Ground-state energy in the plane of matter with the image-screened repulsion 1/r − 1/√(r² + 4)

Identical classical particles lie in the plane at mean density 1, with the pair energy v(r) = 1/r − 1/√(r² + 4). Bound e₀, the infimum of the energy per particle e over all periodic configurations, with any cell and any number of particles in it.

Bounds are rounded outwards (lower ones down, upper ones up). Gaps come from the printed bounds.

The potential is a mixture of Gaussians, v = ∫ exp(−τr²) dμ with dμ = (1 − exp(−4τ)) dτ/√(πτ). Each is positive and has a positive transform, so it contributes at least the larger of 0 and [(π/τ) − 1]/2. So split v at τ = π into the narrow part s and the wide part w, with ŵ(k) = ∫₀^π (π/τ) exp(−π²k²/τ) dμ. Poisson summation gives
e = b + ½ Σ n s(r) + ½ Σ m ŵ(k),
where n is the mean number of partners at distance r, m ≥ 0 is the Bragg intensity at |k| > 0 (1 for each reciprocal vector of a lattice), and transforms use exp(−2πik·x). Both sums are nonnegative, as in Onsager's argument, so e₀ ≥ b = [ŵ(0) − w(0)]/2 ≈ (10.566371 − 1.5)/2, which rounds down to 4.533185.

Crystals, with both sums taken over all shells and their tails bounded:
crystal | first two r (n) | ½ Σ n s | first two k (m) | ½ Σ m ŵ | e, at most
triangular | 1.075 (6), 1.861 (6) | 0.01974 | 1.075 (6), 1.861 (6) | 0.01974 | 4.57267
square | 1 (4), 1.414 (4) | 0.02493 | 1 (4), 1.414 (4) | 0.02493 | 4.58305
honeycomb | 0.877 (3), 1.52 (6) | 0.047912 | 0.76 (1.5), 1.316 (6) | 0.058304 | 4.63941
kagome | 0.931 (4), 1.612 (4) | 0.04233 | 0.62 (0.67), 1.075 (0.67) | 0.07094 | 4.64646
Carried to more digits, the first has e ≤ 4.57266570345.

The sums can't both be small. For any radial Schwartz function g, Σ n g(r) − Σ m ĝ(k) = ĝ(0) − g(0), so g ≤ s and ĝ ≥ −ŵ give Cohn and Kumar's bound e₀ ≥ b + [ĝ(0) − g(0)]/2. One shell, the same in r and k, satisfies this identity for every cubic in x = πr² times e⁻ˣ if 2x² − 9x + 6 = 0 and n = m = eˣ/(2x − 1). The larger root is x = 3.686, so r = 1.0832 and n = 6.260. A cubic can thus gain at most (6.260/2)(0.006115 + 0.006114), which rounds up to 0.0383. With x = πr² and y = πk², the transform takes x, x², x³ times e⁻ˣ to 1 − y, 2 − 4y + y², 6 − 18y + 9y² − y³ times e⁻ʸ. So
g = (−0.0382 + 0.0374x + 0.0585x² − 0.013x³) e⁻ˣ has
ĝ = (0.0382 − 0.0374y − 0.0585y² + 0.013y³) e⁻ʸ.
Interval arithmetic proves both inequalities for this pair, which gains 0.0382: e₀ ≥ 4.5713.

Optimized polynomials, verified in the same way. Gaps are relative to the correlation energy, 1.710, by which the upper bound undercuts the 6.283 of uncorrelated particles. The shells (uncertified) are the first with a weight over 0.001 in the relaxed optimum, the cheapest n, m ≥ 0 that obey Poisson's formula to that degree. No configuration need have them.
degree | r (n) | k (m) | lower bound | gap | seconds
3 | 1.083 (6.26) | 1.083 (6.26) | 4.57146 | 0.071% | 0.1
7 | 1.075 (6.03), 1.92 (9.31) | 1.075 (6.03), 1.92 (9.31) | 4.572546 | 0.0070% | 0.2
11 | 1.075 (6.01), 1.884 (7.32) | 1.075 (6.01), 1.884 (7.32) | 4.5726296 | 0.0021% | 0.2
19 | 1.075 (6), 1.861 (6) | 1.075 (6), 1.861 (6) | 4.572665627 | 4.5×10⁻⁶% | 0.4
31 | 1.075 (6), 1.861 (6) | 1.075 (6), 1.861 (6) | 4.57266570326 | 1.1×10⁻⁸% | 0.6
So 4.57266570326 ≤ e₀ ≤ 4.57266570345.

With the g of degree 31, Σ n (s − g) is at most twice the gap of 1.9×10⁻¹⁰ in any configuration at least as good as the best crystal here. For r ≤ 0.85, s − g ≥ 0.018, so a particle averages at most 2.2×10⁻⁸ partners there, where an ideal gas has 2.3. For r ≤ 0.95, s − g ≥ 0.0036, so a particle averages at most 1.1×10⁻⁷ partners there, where an ideal gas has 2.8. For 1.25 ≤ r ≤ 1.55, s − g ≥ 0.00066, so a particle averages at most 5.8×10⁻⁷ partners there, where an ideal gas has 2.6.